Thermal correlation of the spin-½ Heisenberg antiferromagnet on the chain at T = 4

The infinite chain has a site at each integer. Bonds join sites that differ by 1. Each site has Pauli matrices σ = (X, Y, Z), and H is the sum of σᵢ·σⱼ over bonds. Bound ⟨Z₁Z₂⟩, where spin 1 is on the site at 0 and spin 2 is on the site at 1, in any equilibrium state at temperature T = 4 that has all of H's symmetries.

Bounds are rounded outwards (lower ones down, upper ones up), unless marked "about". Gaps come from the printed numbers.

In equilibrium no local operator a can lower the free energy, which gives the energy–entropy balance ⟨a†[H,a]⟩/T ≥ ⟨a†a⟩ ln(⟨a†a⟩/⟨aa†⟩). The right side is convex, and so at least its tangent (1 + t)⟨a†a⟩ − c⟨aa†⟩ whenever c ≥ eᵗ.

Let spins 3 and 4 be those at positions −1 and 2. Then [H, Z₁] = −2iY₁X₂ − 2iY₁X₃ + 2iX₁Y₂ + 2iX₁Y₃, and so on. Symmetry, with complex conjugation, reduces the averages needed below to m₁ = ⟨Z₁Z₂⟩ and m₂ = ⟨Z₂Z₃⟩. Each inequality is scaled to whole numbers.

For a lower bound:
a = X₂ − X₁ − iY₁Z₂ + iZ₁Y₂ has ⟨a†a⟩ = 4 − 12m₁, ⟨aa†⟩ = 4 + 4m₁ and ⟨a†[H,a]⟩ = 16 − 72m₁ + 24m₂, and with t = 3/2, c = 9/2 gives 2 + 5m₁ + m₂ ≥ 0.
The positive operator (1 − X₂X₃)(1 − Y₂Y₃) gives 1 − 3m₂ ≥ 0.
Added with weights 3, 1, these make 7 + 15m₁ ≥ 0. So m₁ ≥ −7/15, about −0.467.

For an upper bound:
a = X₁X₂ + Y₁Y₂ + Z₁Z₂ has ⟨a†a⟩ = 3 − 6m₁, ⟨aa†⟩ = 3 − 6m₁ and ⟨a†[H,a]⟩ = −24m₁ + 24m₂, and with t = 0, c = 1 gives −m₁ + m₂ ≥ 0.
a = X₂ − X₁ + iY₁Z₂ − iZ₁Y₂ has ⟨a†a⟩ = 4 + 4m₁, ⟨aa†⟩ = 4 − 12m₁ and ⟨a†[H,a]⟩ = −16 − 40m₁ − 8m₂, and with t = −1/2, c = 5/8 gives −7 − 39m₁ − 4m₂ ≥ 0.
Added with weights 4, 1, these make −7 − 43m₁ ≥ 0. So m₁ ≤ −7/43, about −0.163.

Imposing this for every a on k connected sites, at 12 equally spaced t up to ±1.375, with stationarity and positive density matrices on k + 1 sites, is a semidefinite program. Gaps are relative to the size of a 14-site cluster's uncertified −0.27.
k | shapes of k sites | unknown averages | m₁ ≥ | m₁ ≤ | gap | time
1 | 1 | 1 | −1.000 | 0.004 | 372% | 0.09 s
2 | 1 | 2 | −0.466 | −0.168 | 110% | 0.1 s
3 | 1 | 7 | −0.363 | −0.202 | 60% | 0.3 s
4 | 1 | 16 | −0.321 | −0.235 | 32% | 5 s

At k = 4, the range is [−0.623, 0.334] without the balance inequalities, [−0.623, −0.235] with only the negative t, [−0.321, −0.156] with only the positive t, and [−0.339, −0.231] with four t up to ±1.125. Leaving out stationarity changes neither end by as much as 0.001. At other temperatures, with the t spaced to suit, it is [−0.068, −0.063] at T = 16, [−0.148, −0.127] at T = 8, [−0.563, −0.351] at T = 2 and [−0.623, −0.422] at T = 1. At T = 2 the correlation is proved to be below −1/3, so the pair is entangled.